Moment hierarchy for the transverse-field Ising antiferromagnet on the triangle-decorated CdSO₄ net, J = (1, 1, 1, 1), h = 0.8

Spins 1/2 with Pauli matrices X, Y, Z sit on the infinite CdSO₄ net with an extra site joined to both ends of every bond. Its 3D cell has six sites (A1, A2, B1, B2, C1, C2), and A1(1,0,0) is A1 shifted by (1,0,0) cells. Each cell's twelve bonds form four symmetry classes:
class 1, J₁ = 1: A1–A1(1,0,0), A2–A2(0,1,0) (original bonds, making chains)
class 2, J₂ = 1: A1–B1, A1–B1(−1,0,0), A2–B2, A2–B2(0,1,0) (making chains)
class 3, J₃ = 1: A1–A2, A1–A2(0,0,−1) (original bonds, making chains)
class 4, J₄ = 1: A1–C1, A1–C2, A2–C1, A2–C2(0,0,1) (making chains)
H = Σ J ZᵢZⱼ − h Σ Xᵢ counts each bond once, with h = 0.8. Bound the ground-state energy per site, e.

Bounds and proved ranges are rounded outwards (lower ends down, upper ends up). Gaps and percentages come from the printed numbers.

Let z₁, z₂, z₃, z₄ be the means of ⟨ZZ⟩ over each class and x(A), x(B), x(C) those of ⟨X⟩ over each letter's sites. Then e = (1/3)z₁ + (2/3)z₂ + (1/3)z₃ + (2/3)z₄ − (4/15)x(A) − (4/15)x(B) − (4/15)x(C). Squares give a first bound. Products are symmetrized, so that anticommuting strings cancel, and a string outside H is bounded by ±1.
Call A1 site 0 and A1(1,0,0), A1(−1,0,0), B1, B1(−1,0,0), A2, A2(0,0,−1), C1, C2 sites 1 to 8, with T₁ = Z₀Z₁+Z₀Z₂, T₂ = Z₀Z₃+Z₀Z₄, T₃ = Z₀Z₅+Z₀Z₆, T₄ = Z₀Z₇+Z₀Z₈ and T₅ = X₀. For V = −1.24 − 0.16 T₁ − 0.06 T₂ − 0.16 T₃ − 0.06 T₄ + T₅,
  0 ≤ V² = 1.5376 + 0.3968 T₁ + 0.1488 T₂ + 0.3968 T₃ + 0.1488 T₄ − 2.48 T₅ + 0.0256 T₁² + 0.0192 T₁T₂ + 0.0512 T₁T₃ + 0.0192 T₁T₄ − 0.32 T₁T₅ + 0.0036 T₂² + 0.0192 T₂T₃ + 0.0072 T₂T₄ − 0.12 T₂T₅ + 0.0256 T₃² + 0.0192 T₃T₄ − 0.32 T₃T₅ + 0.0036 T₄² − 0.12 T₄T₅ + T₅².
On average T₁ = 2z₁, T₂ = 2z₂, T₃ = 2z₃, T₄ = 2z₄, T₅ = x(A), T₁² ≤ 4, T₁T₂ ≤ 2 + 2z₂, T₁T₃ ≤ 4, T₁T₄ ≤ 4, T₁T₅ = 0, T₂² ≤ 4, T₂T₃ ≤ 4, T₂T₄ ≤ 4, T₂T₅ = 0, T₃² ≤ 4, T₃T₄ ≤ 2 + 2z₄, T₃T₅ = 0, T₄² ≤ 4, T₄T₅ = 0 and T₅² = 1, so 0.7936 z₁ + 0.336 z₂ + 0.7936 z₃ + 0.336 z₄ − 2.48 x(A) ≥ −3.2352.
Call B1 site 0 and A1, A1(1,0,0) sites 1 to 2, with T₁ = Z₀Z₁+Z₀Z₂ and T₂ = X₀. For V = 1.26 + T₁ − 0.85 T₂,
  0 ≤ V² = 1.5876 + 2.52 T₁ − 2.142 T₂ + T₁² − 1.7 T₁T₂ + 0.7225 T₂².
On average T₁ = 2z₂, T₂ = x(B), T₁² = 2 + 2z₁, T₁T₂ = 0 and T₂² = 1, so 2z₁ + 5.04 z₂ − 2.142 x(B) ≥ −4.3101.
Call C1 site 0 and A1, A2 sites 1 to 2, with T₁ = Z₀Z₁+Z₀Z₂ and T₂ = X₀. For V = 1.26 + T₁ − 0.85 T₂,
  0 ≤ V² = 1.5876 + 2.52 T₁ − 2.142 T₂ + T₁² − 1.7 T₁T₂ + 0.7225 T₂².
On average T₁ = 2z₄, T₂ = x(C), T₁² = 2 + 2z₃, T₁T₂ = 0 and T₂² = 1, so 2z₃ + 5.04 z₄ − 2.142 x(C) ≥ −4.3101.
Multiplying by 0.1063, 0.1245 and 0.1245 and adding gives e ≥ −1.41712 + R, with the remainder R = −0.00003 z₁ + 0.00347 z₂ − 0.00003 z₃ + 0.00347 z₄ − 0.00305 x(A) + 0.00002 x(B) + 0.00002 x(C) (rounded away from zero). Since z₁ ≤ 1, z₂ ≥ −1, z₃ ≤ 1, z₄ ≥ −1, x(A) ≤ 1, x(B) ≥ −1 and x(C) ≥ −1, R ≥ −0.01009. So e ≥ −1.4273.

Any state bounds e from above. These repeat a unit along the given cell vectors, perhaps with commuting or disjoint gates on top, so that interval arithmetic can evaluate them on the infinite lattice.
optimized unit | repeated by | e ≤
twelve unentangled spins | (1,1,0) (1,−1,0) (0,0,1) | −1.2266
twelve spins with 24 commuting gates exp(−iθSᶻSᶻ), one a bond, in local axes | (1,1,0) (1,−1,0) (0,0,1) | −1.2338
two 12-site clusters | (2,−2,0) (1,1,0) (0,0,1) | −1.2324
one 12-site cluster joined by three 4-site gates | (1,1,0) (1,−1,0) (0,0,1) | −1.2377

The matrix ⟨P†Q⟩ over any list of operators is positive semidefinite in every state. A ground state averaged over symmetries keeps its energy, so entries can be equated under translations and 16 point operations, and many vanish or coincide by spin symmetries and time reversal. Optimizing over the remaining entries, or moments, is a semidefinite program, whose dual certificate is verified in interval arithmetic. Lists are centred on A1, B1 and C1, with 1 included, and reach is the sum of an operator's sites' distances from the centre, in bonds. For example, with A1, A1(1,0,0), B1, A2 as sites 0 to 3, the matrix's real part includes
P \ Q | Z₀ | Z₁ | Z₂ | Z₃ | iY₀
Z₀ | 1 | z₁ | z₂ | z₃ | x(A)
Z₁ | z₁ | 1 | z₂ | ⟨Z₁Z₃⟩ | 0
Z₂ | z₂ | z₂ | 1 | ⟨Z₂Z₃⟩ | 0
Z₃ | z₃ | ⟨Z₁Z₃⟩ | ⟨Z₂Z₃⟩ | 1 | 0
iY₀ | x(A) | 0 | 0 | 0 | 1

rung | operators added (how many at each centre) | moments | e ≥ | relative gap to −1.2377 | seconds
1 | X, Y, Z to reach 1 (27+9+9); H's own bond strings to reach 1 (8+2+2) | 65 | −1.3139 | 6.2% | <0.1
2 | X, Y, Z to reach 2 (99+45+45); H's own bond strings to reach 4 (48+21+21) | 594 | −1.2899 | 4.2% | 0.3
3 | other Pauli strings on bonds to reach 2 (96+24+24) | 1388 | −1.2429 | 0.42% | 1
4 | X, Y, Z to reach 3 (297+153+153); H's own bond strings to reach 6 (156+77+79) | 3922 | −1.2421 | 0.36% | 26

Starting from rung 3's −1.2429, each group of operators is either dropped or extended by one shell, and the extensions' gains were used to choose rung 4:
operators | e ≥ if dropped | next reach (how many) | moments | e ≥ if extended
X, Y, Z | −1.2455 | 3 (297+153+153) | 2769 | −1.2421
H's own bond strings | −1.2571 | 5 (120+57+57) | 2094 | −1.2428
other Pauli strings on bonds | −1.2899 | not run | – | –
Dropping other Pauli strings on bonds costs most, 0.047 or 904% of that rung's gap. Of the extensions that were run, that of X, Y, Z gains most, 0.0008 or 15% of that rung's gap.

Rung 4 raises the −1.4273 worked out above to −1.2421, with a separate certificate that isn't printed. So −1.2421 ≤ e ≤ −1.2377, which is 0.0111 to 0.0155 below the unentangled state's −1.2266. Minimizing and maximizing a mean under rung 3 and e ≤ −1.2377 bounds it too.
symmetry-averaged mean | rung 4, uncertified | best trial state | proved range
z₁ | −0.850 | −0.883 | −0.940 to −0.701
z₂ | −0.051 | −0.035 | −0.117 to −0.011
z₃ | −0.850 | −0.882 | not run
z₄ | −0.051 | −0.035 | not run
x(A) | 0.324 | 0.287 | not run
x(B) | 0.978 | 0.988 | not run
x(C) | 0.978 | 0.988 | ≥ 0.927
ZZ on A1–B2 (2 steps) | 0.008 | not run | −0.050 to 0.081
ZZ on A1–C1(1,0,0) (2 steps) | 0.008 | not run | −0.050 to 0.081
ZZ on A1–A1(0,1,0) (3 steps) | −0.836 | not run | −0.956 to −0.477
ZZ on A1–C1(0,1,0) (3 steps) | 0.001 | not run | not run
ZZ on A1–B1(0,1,0) (4 steps) | −0.010 | not run | not run

At other values of h, rung 3 and a state with commuting gates, its repeating unit and angles chosen afresh for each row, give these bounds, beside some of the rung's uncertified means:
h | e ≥ | e ≤ | relative gap | x(A) | x(B) | x(C) | ZZ on A1–B2
0.2 | −0.8044 | −0.8021 | 0.29% | 0.14 | 0.98 | 0.98 | 0.001
0.4 | −0.9463 | −0.9419 | 0.47% | 0.20 | 0.98 | 0.98 | 0.002
0.6 | −1.0925 | −1.0858 | 0.62% | 0.27 | 0.98 | 0.98 | 0.004
1 | −1.3973 | −1.3858 | 0.83% | 0.39 | 0.98 | 0.98 | 0.01
1.2 | −1.5557 | −1.5417 | 0.91% | 0.45 | 0.98 | 0.98 | 0.01
1.6 | −1.8846 | −1.8656 | 1.0% | 0.58 | 0.97 | 0.97 | 0.01